Is there a gap in a chain of 4 species with biased exchange?

Each site of an infinite chain has the states |0⟩, |1⟩, |2⟩, |3⟩, and H = Σhᵢ, where hᵢ acts on 2 consecutive sites as 3P₁ + P₂ + 3P₃ + 2P₄ + P₅ + 2P₆, with orthogonal projectors on
P₁: 2|01⟩ − 3|10⟩
P₂: |02⟩ − 4|20⟩
P₃: |03⟩ − 2|30⟩
P₄: |12⟩ − 3|21⟩
P₅: 2|13⟩ − 3|31⟩
P₆: |23⟩ − 2|32⟩
Bound Δ, the infimum of the positive spectrum over all finite defects and domain walls between zero-energy states.

All bounds are rounded outwards (lower ones down, upper ones up). The percentage width comes from the printed bounds, as does the factor after “at least”, which is rounded down.

The moves conserve the counts N(1), N(2) and N(3). Up to period 3, the repeating patterns on which no term acts are 0, 1, 2 and 3.

Upper bounds. H maps a finite defect in such patterns only to other shapes and positions of it, and any positive level among these is at least Δ (z is the Bloch phase per step, tried at ±1). A search of hundreds of defects for low levels gave these examples:
- …000 2 000… only hops, in steps of 1. On it 17H = 17 − 4z − 4z⁻¹. At z = 1 this is 9/17.
- …000 1 000… only hops, in steps of 1. On it 13H = 39 − 18z − 18z⁻¹. At z = 1 this is 3/13.
- …111 3 111… only hops, in steps of 1. On it 13H = 13 − 6z − 6z⁻¹. At z = 1 this is 1/13.

On 3 sites, h₁+h₂ splits the strings on which it acts into connected classes. Those with the lowest nonzero levels are:
002 020 200 (and 1 more with this spectrum): [[1,−4,0], [−4,17,−4], [0,−4,16]]/17, eigenvalues 0, 13/17, 21/17
012 021 102 120 201 210: [[1241,−663,−1530,0,0,0], [−663,2054,0,0,−260,0], [−1530,0,2360,−260,0,0], [0,0,−260,1261,0,−663], [0,−260,0,0,2060,−1530], [0,0,0,−663,−1530,4284]]/1105, eigenvalues 0, 0.841, 1.30, 1.98, 3.21, …
013 031 103 130 301 310: [[80,−30,−90,0,0,0], [−30,84,0,0,−78,0], [−90,0,174,−78,0,0], [0,0,−78,176,0,−30], [0,−78,0,0,216,−90], [0,0,0,−30,−90,180]]/65, eigenvalues 0, 0.729, 1.73, 2.54, 4.20, …
023 032 203 230 302 320: [[39,−68,−20,0,0,0], [−68,187,0,0,−102,0], [−20,0,131,−102,0,0], [0,0,−102,238,0,−68], [0,−102,0,0,209,−20], [0,0,0,−68,−20,216]]/85, eigenvalues 0, 0.751, 1.40, 2.31, 3.61, …
113 131 311 (and 1 more with this spectrum): [[4,−6,0], [−6,13,−6], [0,−6,9]]/13, eigenvalues 0, 7/13, 19/13
123 132 213 231 312 321: [[39,−52,−39,0,0,0], [−52,124,0,0,−30,0], [−39,0,137,−30,0,0], [0,0,−30,71,0,−52], [0,−30,0,0,58,−39], [0,0,0,−52,−39,221]]/65, eigenvalues 0, 0.627, 0.815, 2.19, 2.58, …

A short certificate, checked exactly, is M = 0.45{h₁,h₂} + 0.55{h₂,h₃} + {h₁,h₃} + ΣᵢΣ_P aᵢ(P) g(P) Pᵢ ≥ 0, where h = Σg(P) P:
projector | g | a₁, a₂, a₃ | g − Σa
P₁ | 3 | 0.8, 1.4, 0.73 | 0.07
P₂ | 1 | 0.3, 0.4, 0.23 | 0.07
P₃ | 3 | 0.8, 1.3, 0.83 | 0.07
P₄ | 2 | 0.6, 1, 0.33 | 0.07
P₅ | 1 | 0.2, 0.45, 0.28 | 0.07
P₆ | 2 | 0.4, 0.8, 0.73 | 0.07
The anticommutators have total weight 1 at each distance up to 2, as in H², and farther terms commute and have products ≥ 0. So the translates of M add up to at most H² − 0.07H, and Δ ≥ 0.07.

Lower bounds. Let εₘ be the least nonzero level of m consecutive terms with open ends. Terms more than 1 apart commute, so their products are ≥ 0, and ‖h‖ ≤ 3. Squaring the block and adding its translates, as Knabe did, then gives Δ ≥ (mεₘ − 3)/(m − 1), which no length below makes positive. More flexibly, a semidefinite program makes Σᵢⱼhᵢhⱼ/(m − |i − j|) − γΣhᵢ/m + Y⊗1 − 1⊗Y ≥ 0 on the block, where Y acts on the excited states of m − 1 terms, within each class of strings that they connect. Over all translates Y cancels and only distant products are missing, so H² ≥ γH and Δ ≥ γ.
m | largest matrix | εₘ ≥ | in the class of | unknowns in Y | γ | seconds
2 | 6 | 7/13 | 113 | 6 | 0.0145 | 0.06
3 | 24 | 0.3472 | 1113 | 96 | 0.0769230 | 0.2
4 | 60 | 0.2532 | 11113 | – | not run | 0.09
5 | 180 | 0.2005 | 111113 | – | not run | 0.3

What mattered at m = 3. Each version of that inequality is limited by a worst block state (uncertified), whose products at distance 0, 1, … add up to about the best γ, in units of its energy. With Y = 0 it has 18, 53, 29% of its energy on successive terms, whereas Y forces equal shares.
version | % of its energy in the leading parts of h | products by distance | γ
Y = 0 | P₅: 64, P₄: 29, P₆: 7 | 1.360, −1.395, 0.003 | none
no products beyond distance 1 | P₅: 100 | 1.0000, −0.9231 | 0.0769230
full | P₅: 100 | 1.0000, −0.9231, ≈0 | 0.0769230

So 0.0769230 ≤ Δ ≤ 1/13, a width of under 0.001% of the upper bound. The level ε₅ exceeds Δ by a factor of at least 2.6.